How many s, p, d, f and g electrons does Ir²⁹⁺ have?

Ir²⁹⁺ (cadmium-like iridium) has 48 electrons and a fixed nucleus, with H = Σᵢ(−½∇ᵢ² − 77/rᵢ) + W (continuum, nonrelativistic, atomic units), where W sums 1/rᵢⱼ over 1128 pairs. Let n count the electrons with orbital angular momentum l. Bound ⟨n⟩ in an exact ground state, of energy E.

Bounds are rounded outwards (lower ones down, upper ones up). The gap and percentages come from the printed numbers.

The Hartree–Fock determinant [Kr] 4d¹⁰ 4f² ³H gives E ≤ −16401. So for any number t, a lower bound L on H + tn gives, in the ground state, t⟨n⟩ ≥ L − E ≥ L + 16401. Smearing the 48 electrons to Gaussians of width s lowers their repulsion, and their difference from a screening charge (charges q shaped like exp(−r²/a²)) has a positive Coulomb energy. Dropping that square gives Onsager's inequality W ≥ Σᵢu(rᵢ) − D, with u(r) = maxₛ[Σq erf(r/√(a² + s²))/r − 1/(√(2π)s)] and D = ΣΣqq′/√(π(a² + a′²)). That leaves independent electrons, whose lowest levels we add up. At t = 0, (q, a) = (1.7, 0.019), (5.3, 0.053), (15.8, 0.13), (25.1, 0.36) gives D ≤ 4535.92 (the unrounded sum of self-energies near 60.7, 211, 766, 698 and cross terms near 181, 231, 134, 673, 413, 1169). At a few radii, with one term for each Gaussian and the smeared electron's self-energy last, adding the terms as rounded:

r | best s | u(r) | screened charge 77 − ru
0.01 | 0.013 | 78 + 108 + 136 + 79 − 31 = 370 | 73.3
0.02 | 0.016 | 63 + 104 + 135 + 79 − 25 = 356 | 69.9
0.05 | 0.025 | 33.2 + 81.9 + 128.5 + 78.0 − 16.0 = 305.6 | 61.7
0.1 | 0.039 | 17.0 + 51.3 + 111.0 + 76.3 − 10.2 = 245.4 | 52.5
0.2 | 0.067 | 8.5 + 26.5 + 74.8 + 70.3 − 6.0 = 174.1 | 42.2
0.5 | 0.16 | 3.40 + 10.60 + 31.58 + 46.55 − 2.49 = 89.64 | 32.2
1 | 0.39 | 1.70 + 5.30 + 15.79 + 24.91 − 1.02 = 46.68 | 30.3

Lower bounds on the filled levels of −½∇² − 77/r + u are 1s² −2609.24, 2s² −470.05, 2p⁶ −454.49, 3s² −140.54, 3p⁶ −133.04, 3d¹⁰ −118.67, 4s² −56.66, 4p⁶ −53.32, 4d¹⁰ −47.15, 4f² −39.23, so E ≥ −12134.74 − 4535.92 ≥ −16671. That gap, 270 or 1.6% of the upper bound's size, gets divided by t, so t can't be small, while a large t distorts the atom.

The term tn shifts every level of one l by t, so t > 0 bounds the count from below and t < 0 from above. Each time the screening is refitted and the levels are refilled. An l that the determinant leaves empty is only lowered. The table has the best t tried from a round series, and, if that gives information, a smaller and a larger one.

l | t | L | count
s | 150 | −15833 | ≥ 3.7
s | 300 | −15233 | ≥ 3.8
s | 700 | −14154 | ≥ 3.2
s | −20 | −16852 | ≤ 22.6
s | −50 | −17230 | ≤ 16.6
s | −100 | −18408 | ≤ 20.1
p | 50 | −15986 | ≥ 8.3
p | 100 | −15410 | ≥ 9.9
p | 200 | −14810 | ≥ 7.9
p | −20 | −17050 | ≤ 32.5
p | −50 | −17862 | ≤ 29.3
p | −100 | −19455 | ≤ 30.6
d | 50 | −16090 | ≥ 6.2
d | 100 | −15645 | ≥ 7.5
d | 200 | −15619 | ≥ 3.9
d | −20 | −17084 | ≤ 34.2
d | −50 | −17900 | ≤ 30.0
d | −100 | −19400 | ≤ 30.0
f | 15000 | −16652 | ≥ −0.1 (no information)
f | −20 | −16841 | ≤ 22.0
f | −50 | −17365 | ≤ 19.3
f | −100 | −18366 | ≤ 19.7
g | −15 | −16671 | ≤ 18.0
g | −30 | −16694 | ≤ 9.8
g | −70 | −17393 | ≤ 14.2

With the p levels raised by 100, (q, a) = (1.7, 0.019), (6.3, 0.059), (10.6, 0.13), (29.2, 0.34) gives D ≤ 4277.38 and, per electron, the lower bounds 1s² −2626.68, 2s² −481.85, 2p⁶ −367.31, 3s² −145.53, 3d¹⁰ −125.30, 4s² −57.84, 4d¹⁰ −48.52, 4f¹⁴ −40.48, so H + tn ≥ −11132.58 − 4277.38 ≥ −15410. Compared with t = 0, the filling has 12 more in 4f, with 6 fewer in 3p and 6 fewer in 4p. Hence the p count is ≥ (−15410 + 16401)/100 ≥ 9.9.

With the d levels lowered by 50, (q, a) = (2.2, 0.021), (8.9, 0.07), (19.5, 0.18), (17.2, 0.57) gives D ≤ 4185.39 and, per electron, the lower bounds 1s² −2619.36, 2s² −479.39, 2p⁶ −463.95, 3d¹⁰ −177.38, 3s² −148.93, 3p⁶ −141.54, 4d¹⁰ −103.08, 5d¹⁰ −78.09, so H + tn ≥ −13713.80 − 4185.39 ≥ −17900. Compared with t = 0, the filling has 10 more in 5d, with 2 fewer in 4s, 6 fewer in 4p and 2 fewer in 4f. Hence the d count is ≤ (−17900 + 16401)/(−50) ≤ 30.0.

With the g levels lowered by 30, (q, a) = (1.8, 0.019), (6.5, 0.057), (18, 0.15), (21.3, 0.44) gives D ≤ 4302.06 and, per electron, the lower bounds 1s² −2614.75, 2s² −476.65, 2p⁶ −461.03, 3s² −146.16, 3p⁶ −138.75, 3d¹⁰ −124.71, 4s² −60.13, 4p⁶ −56.82, 5g¹² −50.79, so H + tn ≥ −12391.56 − 4302.06 ≥ −16694. Compared with t = 0, the filling has 12 more in 5g, with 10 fewer in 4d and 2 fewer in 4f. Hence the g count is ≤ (−16694 + 16401)/(−30) ≤ 9.8.

Taking the best rows, and that each count lies between 0 and 48:

l | determinant | certified
s | 2 + 2 + 2 + 2 | 3.8 to 16.6
p | 6 + 6 + 6 | 9.9 to 29.3
d | 10 + 10 | 7.5 to 30.0
f | 2 | 0.0 to 19.3
g | 0 | 0.0 to 9.8

The lower bounds account for 21.2 of the 48 electrons, or 44%. The table shows a positive mean count for s, p and d, and leaves that open for f and g.